A ground-state mean from energy bounds: the cluster model in a field on a tetrahedron

Each site has a spin ½ with Pauli matrices X, Y, Z, and a string is a product of these. Enclose ⟨O⟩ in any ground state, for
  (a) H = −4X₁Z₂Z₃Z₄ − 4Z₁X₂Z₃Z₄ − 4Z₁Z₂X₃Z₄ − 4Z₁Z₂Z₃X₄ − X₁ − X₂ − X₃ − X₄
    O = X₃
  (b) H = −X₁Z₂Z₃Z₄ − Z₁X₂Z₃Z₄ − Z₁Z₂X₃Z₄ − Z₁Z₂Z₃X₄ − Y₁ − Y₂ − Y₃ − Y₄
    O = X₁Z₂Z₃Z₄
  (c) H = −X₁Z₂Z₃Z₄ − Z₁X₂Z₃Z₄ − Z₁Z₂X₃Z₄ − Z₁Z₂Z₃X₄ − Y₁ − Y₂ − Y₃ − Y₄
    O = Z₁Z₂Z₃X₄

Bounds are rounded outwards (lower ones down, upper ones up). Percentages come from the rounded numbers as printed.

(a) For an upper bound, take the state with Z₁Z₂Z₃X₄ = Z₁Z₂X₃Z₄ = Z₁X₂Z₃Z₄ = X₁Z₂Z₃Z₄ = 1. Only products of the fixed strings have nonzero means, so ⟨X₁⟩ = ⟨X₂⟩ = ⟨X₃⟩ = ⟨X₄⟩ = 0. This gives ⟨H⟩ = −4 − 4 − 4 − 4 = −16.

If K = H + λO has ⟨K⟩ ≥ L in every state, then in a ground state λ⟨O⟩ is at least L minus the trial energy.

For λ = 2, K = −4X₁Z₂Z₃Z₄ − 4Z₁X₂Z₃Z₄ − 4Z₁Z₂X₃Z₄ − 4Z₁Z₂Z₃X₄ − X₁ − X₂ + X₃ − X₄. On any set of mutually anticommuting strings P, Σ⟨P⟩² ≤ 1, because the operator Σ⟨P⟩P has the mean Σ⟨P⟩² and squares to that same number. These inequalities can be added with weights. The weighted sets
  1 × {Z₁Z₂Z₃X₄, X₁}
  1 × {Z₁Z₂X₃Z₄, X₄}
  1 × {Z₁X₂Z₃Z₄, X₃}
  1 × {X₁Z₂Z₃Z₄, X₂}
add up to ⟨X₁Z₂Z₃Z₄⟩² + ⟨Z₁X₂Z₃Z₄⟩² + ⟨Z₁Z₂X₃Z₄⟩² + ⟨Z₁Z₂Z₃X₄⟩² + ⟨X₁⟩² + ⟨X₂⟩² + ⟨X₃⟩² + ⟨X₄⟩² ≤ 4. By Cauchy–Schwarz, with each squared coupling divided by its coefficient in that sum,
  ⟨K⟩² ≤ 4·(16 + 16 + 16 + 16 + 1 + 1 + 1 + 1) = 272,
so ⟨O⟩ ≥ (−√272 + 16)/2 ≥ −0.247.

For λ = −4, K = −4X₁Z₂Z₃Z₄ − 4Z₁X₂Z₃Z₄ − 4Z₁Z₂X₃Z₄ − 4Z₁Z₂Z₃X₄ − X₁ − X₂ − 5X₃ − X₄. The weighted sets
  1 × {Z₁Z₂Z₃X₄, X₁}
  1 × {Z₁Z₂Z₃X₄, X₃}
  1 × {Z₁Z₂X₃Z₄, X₂}
  1 × {Z₁Z₂X₃Z₄, X₄}
  2 × {Z₁X₂Z₃Z₄, X₃}
  2 × {X₁Z₂Z₃Z₄, X₃}
add up to 2⟨X₁Z₂Z₃Z₄⟩² + 2⟨Z₁X₂Z₃Z₄⟩² + 2⟨Z₁Z₂X₃Z₄⟩² + 2⟨Z₁Z₂Z₃X₄⟩² + ⟨X₁⟩² + ⟨X₂⟩² + 5⟨X₃⟩² + ⟨X₄⟩² ≤ 8. By Cauchy–Schwarz,
  ⟨K⟩² ≤ 8·(16/2 + 16/2 + 16/2 + 16/2 + 1 + 1 + 25/5 + 1) = 320,
so ⟨O⟩ ≤ (√320 − 16)/4 ≤ 0.473.

Hence −0.247 ≤ ⟨O⟩ ≤ 0.473, which is 36% of [−1, 1]. Numerically (uncertified) ⟨O⟩ ≈ 0.085.

(b) For an upper bound, start from the state with Z₁Z₂Z₃X₄ = Z₁Z₂X₃Z₄ = Z₁X₂Z₃Z₄ = X₁Z₂Z₃Z₄ = 1. With c = cos θ and s = sin θ, U = exp(iθG/2) has U†PU = cP + i·sPG if P anticommutes with G. Apply U for
  G = X₁Z₂X₃Z₄, c₁ = 21/29, s₁ = 20/29
Only products of the fixed strings have nonzero means in the starting state, so ⟨X₁Z₂Z₃Z₄⟩ = ⟨Z₁X₂Z₃Z₄⟩ = ⟨Z₁Z₂X₃Z₄⟩ = ⟨Z₁Z₂Z₃X₄⟩ = c₁ = 21/29, ⟨Y₁⟩ = ⟨Y₂⟩ = ⟨Y₃⟩ = ⟨Y₄⟩ = s₁ = 20/29. This gives ⟨H⟩ = −21/29 − 21/29 − 21/29 − 21/29 − 20/29 − 20/29 − 20/29 − 20/29 = −164/29 ≤ −5.6551.

For λ = 1/2, K = −(1/2)X₁Z₂Z₃Z₄ − Z₁X₂Z₃Z₄ − Z₁Z₂X₃Z₄ − Z₁Z₂Z₃X₄ − Y₁ − Y₂ − Y₃ − Y₄. The weighted sets
  7 × {Z₁Z₂Z₃X₄, Y₁}
  1 × {Z₁Z₂Z₃X₄, Y₂}
  1 × {Z₁Z₂X₃Z₄, Y₂}
  7 × {Z₁Z₂X₃Z₄, Y₃}
  5 × {Z₁X₂Z₃Z₄, Y₂}
  3 × {Z₁X₂Z₃Z₄, Y₄}
  4 × {X₁Z₂Z₃Z₄, Y₄}
add up to 4⟨X₁Z₂Z₃Z₄⟩² + 8⟨Z₁X₂Z₃Z₄⟩² + 8⟨Z₁Z₂X₃Z₄⟩² + 8⟨Z₁Z₂Z₃X₄⟩² + 7⟨Y₁⟩² + 7⟨Y₂⟩² + 7⟨Y₃⟩² + 7⟨Y₄⟩² ≤ 28. By Cauchy–Schwarz,
  ⟨K⟩² ≤ 28·((1/4)/4 + 1/8 + 1/8 + 1/8 + 1/7 + 1/7 + 1/7 + 1/7) = 113/4,
so ⟨O⟩ ≥ (−√(113/4) + 5.6551)/(1/2) ≥ 0.680.

For λ = −1/2, K = −(3/2)X₁Z₂Z₃Z₄ − Z₁X₂Z₃Z₄ − Z₁Z₂X₃Z₄ − Z₁Z₂Z₃X₄ − Y₁ − Y₂ − Y₃ − Y₄. The weighted sets
  6 × {Z₁Z₂Z₃X₄, Y₁}
  1 × {Z₁Z₂Z₃X₄, Y₂}
  7 × {Z₁Z₂X₃Z₄, Y₃}
  7 × {Z₁X₂Z₃Z₄, Y₂}
  2 × {X₁Z₂Z₃Z₄, Y₁}
  1 × {X₁Z₂Z₃Z₄, Y₃}
  8 × {X₁Z₂Z₃Z₄, Y₄}
add up to 11⟨X₁Z₂Z₃Z₄⟩² + 7⟨Z₁X₂Z₃Z₄⟩² + 7⟨Z₁Z₂X₃Z₄⟩² + 7⟨Z₁Z₂Z₃X₄⟩² + 8⟨Y₁⟩² + 8⟨Y₂⟩² + 8⟨Y₃⟩² + 8⟨Y₄⟩² ≤ 32. By Cauchy–Schwarz,
  ⟨K⟩² ≤ 32·((9/4)/11 + 1/7 + 1/7 + 1/7 + 1/8 + 1/8 + 1/8 + 1/8) = 2792/77,
so ⟨O⟩ ≤ (√(2792/77) − 5.6551)/(1/2) ≤ 0.734.

Hence 0.680 ≤ ⟨O⟩ ≤ 0.734, which is 2.7% of [−1, 1]. Numerically ⟨O⟩ ≈ 0.707.

(c) For an upper bound, start from the state with Z₁Z₂Z₃X₄ = Z₁Z₂X₃Z₄ = Z₁X₂Z₃Z₄ = X₁Z₂Z₃Z₄ = 1. Apply U for
  G = X₁Z₂X₃Z₄, c₁ = 21/29, s₁ = 20/29
Then ⟨X₁Z₂Z₃Z₄⟩ = ⟨Z₁X₂Z₃Z₄⟩ = ⟨Z₁Z₂X₃Z₄⟩ = ⟨Z₁Z₂Z₃X₄⟩ = c₁ = 21/29, ⟨Y₁⟩ = ⟨Y₂⟩ = ⟨Y₃⟩ = ⟨Y₄⟩ = s₁ = 20/29. This gives ⟨H⟩ = −21/29 − 21/29 − 21/29 − 21/29 − 20/29 − 20/29 − 20/29 − 20/29 = −164/29 ≤ −5.6551.

For λ = 1/2, K = −X₁Z₂Z₃Z₄ − Z₁X₂Z₃Z₄ − Z₁Z₂X₃Z₄ − (1/2)Z₁Z₂Z₃X₄ − Y₁ − Y₂ − Y₃ − Y₄. The weighted sets
  4 × {Z₁Z₂Z₃X₄, Y₁}
  1 × {Z₁Z₂X₃Z₄, Y₂}
  7 × {Z₁Z₂X₃Z₄, Y₃}
  2 × {Z₁X₂Z₃Z₄, Y₁}
  6 × {Z₁X₂Z₃Z₄, Y₂}
  1 × {X₁Z₂Z₃Z₄, Y₁}
  7 × {X₁Z₂Z₃Z₄, Y₄}
add up to 8⟨X₁Z₂Z₃Z₄⟩² + 8⟨Z₁X₂Z₃Z₄⟩² + 8⟨Z₁Z₂X₃Z₄⟩² + 4⟨Z₁Z₂Z₃X₄⟩² + 7⟨Y₁⟩² + 7⟨Y₂⟩² + 7⟨Y₃⟩² + 7⟨Y₄⟩² ≤ 28. By Cauchy–Schwarz,
  ⟨K⟩² ≤ 28·(1/8 + 1/8 + 1/8 + (1/4)/4 + 1/7 + 1/7 + 1/7 + 1/7) = 113/4,
so ⟨O⟩ ≥ (−√(113/4) + 5.6551)/(1/2) ≥ 0.680.

For λ = −1/2, K = −X₁Z₂Z₃Z₄ − Z₁X₂Z₃Z₄ − Z₁Z₂X₃Z₄ − (3/2)Z₁Z₂Z₃X₄ − Y₁ − Y₂ − Y₃ − Y₄. The weighted sets
  8 × {Z₁Z₂Z₃X₄, Y₁}
  2 × {Z₁Z₂Z₃X₄, Y₂}
  1 × {Z₁Z₂Z₃X₄, Y₃}
  7 × {Z₁Z₂X₃Z₄, Y₃}
  6 × {Z₁X₂Z₃Z₄, Y₂}
  1 × {Z₁X₂Z₃Z₄, Y₄}
  7 × {X₁Z₂Z₃Z₄, Y₄}
add up to 7⟨X₁Z₂Z₃Z₄⟩² + 7⟨Z₁X₂Z₃Z₄⟩² + 7⟨Z₁Z₂X₃Z₄⟩² + 11⟨Z₁Z₂Z₃X₄⟩² + 8⟨Y₁⟩² + 8⟨Y₂⟩² + 8⟨Y₃⟩² + 8⟨Y₄⟩² ≤ 32. By Cauchy–Schwarz,
  ⟨K⟩² ≤ 32·(1/7 + 1/7 + 1/7 + (9/4)/11 + 1/8 + 1/8 + 1/8 + 1/8) = 2792/77,
so ⟨O⟩ ≤ (√(2792/77) − 5.6551)/(1/2) ≤ 0.734.

Hence 0.680 ≤ ⟨O⟩ ≤ 0.734, which is 2.7% of [−1, 1]. Numerically ⟨O⟩ ≈ 0.707.